Building Bazley's bound for ¹Σ⁺, ³Σ⁺ and ³Π in LiHeH⁴⁺ (line with spacings R and 3R/2, R = 1.25 bohr)

Two electrons move in the continuum around fixed nuclei: H, He and Li lie on a line in that order, with spacings R and 3R/2, where R = 1.25. In atomic units Ĥ = h₁ + h₂ + 1/r₁₂, with h = −∇²/2 − 1/r_H − 2/r_He − 3/r_Li. Energies omit the nuclear repulsion, 2/1.25 + 6/1.875 + 3/3.125 = 5.76. The point group is C∞v, of whose rotations about the z axis only multiples of 45° are used to sort the states. In each of the sectors ¹Σ⁺ (totally symmetric), ³Σ⁺ and ³Π (transforming like x), the levels are E₀ ≤ E₁ ≤ …, with each multiplet counted once. Which configurations carry the lower bound on E₀?

Bounds are rounded outwards (lower ones down, upper ones up). Gaps and percentages come from the printed numbers.

The states of h below −1.04 are counted by the eigenvalues above 1 of its Birman–Schwinger kernel. Expanding that in 1950 Sturmians, with a bound on the rest, shows that eigenvalue number 24 is at most 0.969, so there are only 23: 9×σ + 5×π + 2×δ. Gaussian orbitals |i⟩ approximate those, and 2×π + 3×σ more, marked °, allow for correlation. Bounds on their residuals prove h ≥ Σ eᵢ|i⟩⟨i| − 1.04(1 − P), where P projects on all 30. These are the main ones used below, with their radius about the centre of charge, their mean inverse distance from each kind of centre (which shows where they sit) and their e:

orbital | √⟨r²⟩ | ⟨1/r_H⟩ | ⟨1/r_He⟩ | ⟨1/r_Li⟩ | e
1σ | 1.25 | 0.33 | 0.56 | 2.96 | −5.907
2σ | 1.09 | 0.80 | 2.05 | 0.60 | −4.359
3σ | 1.78 | 1.05 | 0.82 | 0.65 | −2.616
1π | 1.67 | 0.41 | 0.63 | 0.72 | −2.500
4σ | 2.2 | 0.42 | 0.63 | 0.68 | −2.142
5σ | 2.4 | 0.50 | 0.66 | 0.70 | −2.009
2π | 2.1 | 0.51 | 0.61 | 0.58 | −1.910
6σ | 2.6 | 0.61 | 0.51 | 0.52 | −1.468
3π | 3.3 | 0.31 | 0.40 | 0.39 | −1.350
8σ | 4.0 | 0.26 | 0.34 | 0.37 | −1.163
9σ | 4.3 | 0.28 | 0.34 | 0.35 | −1.082
5π | 4.0 | 0.30 | 0.34 | 0.34 | −1.069
6π° | 2.4 | 0.48 | 0.94 | 0.62 | −0.528
10σ° | 2.4 | 0.60 | 1.16 | 1.36 | −0.522
7π° | 2.4 | 0.36 | 0.60 | 1.20 | −0.242
12σ° | 2.5 | 0.28 | 0.43 | 2.19 | −0.115

Without repulsion a configuration has its bare energy, the sum of its e. A state with an electron outside P is only known to lie above −5.907 − 1.04 = −6.947, a ceiling on every bound from these orbitals. Bazley's projection restores part of the repulsion: by Cauchy–Schwarz, 1/r₁₂ is at least the operator that is (Q r₁₂ Q)⁻¹ on a set Q of configurations and 0 elsewhere, so that replacement lowers every level. A bound is set either by an eigenvalue of the matrix inside Q or by something left outside. Q starts from the lowest configuration. Each later step adds the lowest one outside if that holds the bound down, and otherwise the one that gains most at that step. The first few give a certificate: with their bare energies D on a diagonal and a rounded matrix M ≥ Q r₁₂ Q, completing squares in D + M⁻¹ − x leaves as many negative ones as there are eigenvalues below x. That is done with the exact M⁻¹ and shown rounded, without terms under 0.0005, and rounding M and x can leave it a little below the table's row for the same configurations. The conclusions use each table's last row, and not these short certificates.

¹Σ⁺ has 12·13/2 (σ⊗σ) + 7·8/2 (π⊗π) + 2·3/2 (δ⊗δ) = 109 configurations. From above, 256 correlated Gaussians give −10.1797, which leaves 1.6343 to recover from bare (1σ)².

added to Q | its bare energy | bound set by | E₀ ≥ | recovered
(1σ)² | −5.907 − 5.907 = −11.814 | Q's matrix | −10.477 | 81.8%
1σ 4σ | −5.907 − 2.142 = −8.049 | Q's matrix | −10.457 | 83.0%
1σ 12σ° | −5.907 − 0.115 = −6.022 | Q's matrix | −10.437 | 84.3%
1σ 5σ | −5.907 − 2.009 = −7.916 | Q's matrix | −10.423 | 85.1%
1σ 8σ | −5.907 − 1.163 = −7.070 | Q's matrix | −10.411 | 85.8%
1σ 9σ | −5.907 − 1.082 = −6.989 | Q's matrix | −10.400 | 86.5%
1σ 10σ° | −5.907 − 0.522 = −6.429 | Q's matrix | −10.392 | 87.0%
all 109 |  | Q's matrix | −10.310 | 92.0%

For the first three, with x = −10.44:

rows of M | rows of M⁻¹, to four decimals | diagonal of D + M⁻¹ − x
0.749  −0.168  −0.125 | 1.3829  0.1186  0.1271 | 0.0089
−0.168  2.172  −0.198 | 0.1186  0.4760  0.0706 | 2.8670
−0.125  −0.198  1.545 | 0.1271  0.0706  0.6666 | 5.0846

The quadratic form is about 5.085(v₃ + 0.025v₁ + 0.014v₂)² + 2.866(v₂ + 0.041v₁)² + 0.0010v₁². Outside Q nothing is below 1σ 2σ at −10.266, so E₀ ≥ −10.44, against the table's −10.437.

³Σ⁺ has 12·11/2 (σ⊗σ) + 7·6/2 (π⊗π) + 2·1/2 (δ⊗δ) = 88 configurations. From above, 256 correlated Gaussians give −9.7282, which leaves 0.5378 to recover from bare 1σ 2σ.

added to Q | its bare energy | bound set by | E₀ ≥ | recovered
1σ 2σ | −5.907 − 4.359 = −10.266 | Q's matrix | −9.768 | 92.6%
1σ 3σ | −5.907 − 2.616 = −8.523 | Q's matrix | −9.755 | 95.0%
2σ 5σ | −4.359 − 2.009 = −6.368 | Q's matrix | −9.752 | 95.6%
2σ 3σ | −4.359 − 2.616 = −6.975 | Q's matrix | −9.749 | 96.1%
1σ 6σ | −5.907 − 1.468 = −7.375 | Q's matrix | −9.747 | 96.5%
2σ 12σ° | −4.359 − 0.115 = −4.474 | Q's matrix | −9.746 | 96.7%
2σ 9σ | −4.359 − 1.082 = −5.441 | Q's matrix | −9.745 | 96.9%
all 88 |  | Q's matrix | −9.736 | 98.5%

For the first three, with x = −9.756:

rows of M | rows of M⁻¹, to four decimals | diagonal of D + M⁻¹ − x
2.02  −0.40  −0.19 | 0.5162  0.0881  0.0398 | 0.0062
−0.40  2.37  −0.06 | 0.0881  0.4372  0.0165 | 1.6702
−0.19  −0.06  2.60 | 0.0398  0.0165  0.3879 | 3.7759

The quadratic form is about 3.776(v₃ + 0.011v₁ + 0.004v₂)² + 1.670(v₂ + 0.053v₁)² + 0.0012v₁². Outside Q nothing is below 1σ 4σ at −8.049, so E₀ ≥ −9.756, against the table's −9.752.

³Π has 12·7 (σ⊗π) + 7·2 (π⊗δ) = 98 configurations. From above, 256 correlated Gaussians give −7.8055, which leaves 0.6015 to recover from bare 1σ 1π.

added to Q | its bare energy | bound set by | E₀ ≥ | recovered
1σ 1π | −5.907 − 2.500 = −8.407 | Q's matrix | −7.851 | 92.4%
1σ 3π | −5.907 − 1.350 = −7.257 | Q's matrix | −7.842 | 93.9%
1σ 6π° | −5.907 − 0.528 = −6.435 | Q's matrix | −7.838 | 94.6%
1π 4σ | −2.500 − 2.142 = −4.642 | Q's matrix | −7.836 | 94.9%
1σ 7π° | −5.907 − 0.242 = −6.149 | Q's matrix | −7.834 | 95.3%
1σ 5π | −5.907 − 1.069 = −6.976 | Q's matrix | −7.832 | 95.6%
2σ 2π | −4.359 − 1.910 = −6.269 | Q's matrix | −7.831 | 95.8%
all 98 |  | Q's matrix | −7.817 | 98.1%

For the first three, with x = −7.839:

rows of M | rows of M⁻¹, to four decimals | diagonal of D + M⁻¹ − x
1.798  −0.369  −0.154 | 0.5768  0.0773  0.0561 | 0.0088
−0.369  3.219  −0.641 | 0.0773  0.3380  0.0927 | 0.9200
−0.154  −0.641  2.465 | 0.0561  0.0927  0.4333 | 1.8373

The quadratic form is about 1.837(v₃ + 0.031v₁ + 0.050v₂)² + 0.915(v₂ + 0.081v₁)² + 0.0011v₁². Outside Q nothing is below 1σ 2π at −7.817, so E₀ ≥ −7.839, against the table's −7.838.

Taking out of the full Q every configuration with an orbital of one symmetry lowers the bounds by:

orbitals | ¹Σ⁺ | ³Σ⁺ | ³Π
σ | 1.504 (to bare (1σ)²) | 0.530 (to bare 1σ 2σ) | 0.590 (to bare 1σ 1π)
π | 0.030 | 0.002 | 0.590 (to bare 1σ 1π)
δ | under 0.001 | under 0.001 | 0.002

The full bounds took 26 s. In the vector that attains each (uncertified), the slack comes from the projected repulsion and from replacing h by e. Those two parts reach from the unrounded bound up to that vector's own true energy, and so need not add up to the gap to the Gaussians' upper bound. That gap is also given relative to the ionization energy (the ion's ground energy, from a separate trial function, less this level's upper bound: −5.905 + 10.179 = 4.274 for ¹Σ⁺, −5.905 + 9.728 = 3.823 for ³Σ⁺, −5.905 + 7.805 = 1.900 for ³Π).

sector | leading weights | true − projected repulsion | ⟨h₁ + h₂⟩ − bare | gap
¹Σ⁺ | (1σ)² 0.926, 1σ 2σ 0.062, 1σ 4σ 0.0042 | 1.5052 − 1.3565 = 0.1487 | 0.0094 | 0.1303 (3.0%)
³Σ⁺ | 1σ 2σ 0.995, 1σ 3σ 0.0036, 2σ 3σ 0.00022 | 0.5260 − 0.5207 = 0.0053 | 0.0031 | 0.0078 (0.20%)
³Π | 1σ 1π 0.925, 1σ 2π 0.063, 1σ 3π 0.0081 | 0.5471 − 0.5369 = 0.0102 | 0.0040 | 0.0115 (0.61%)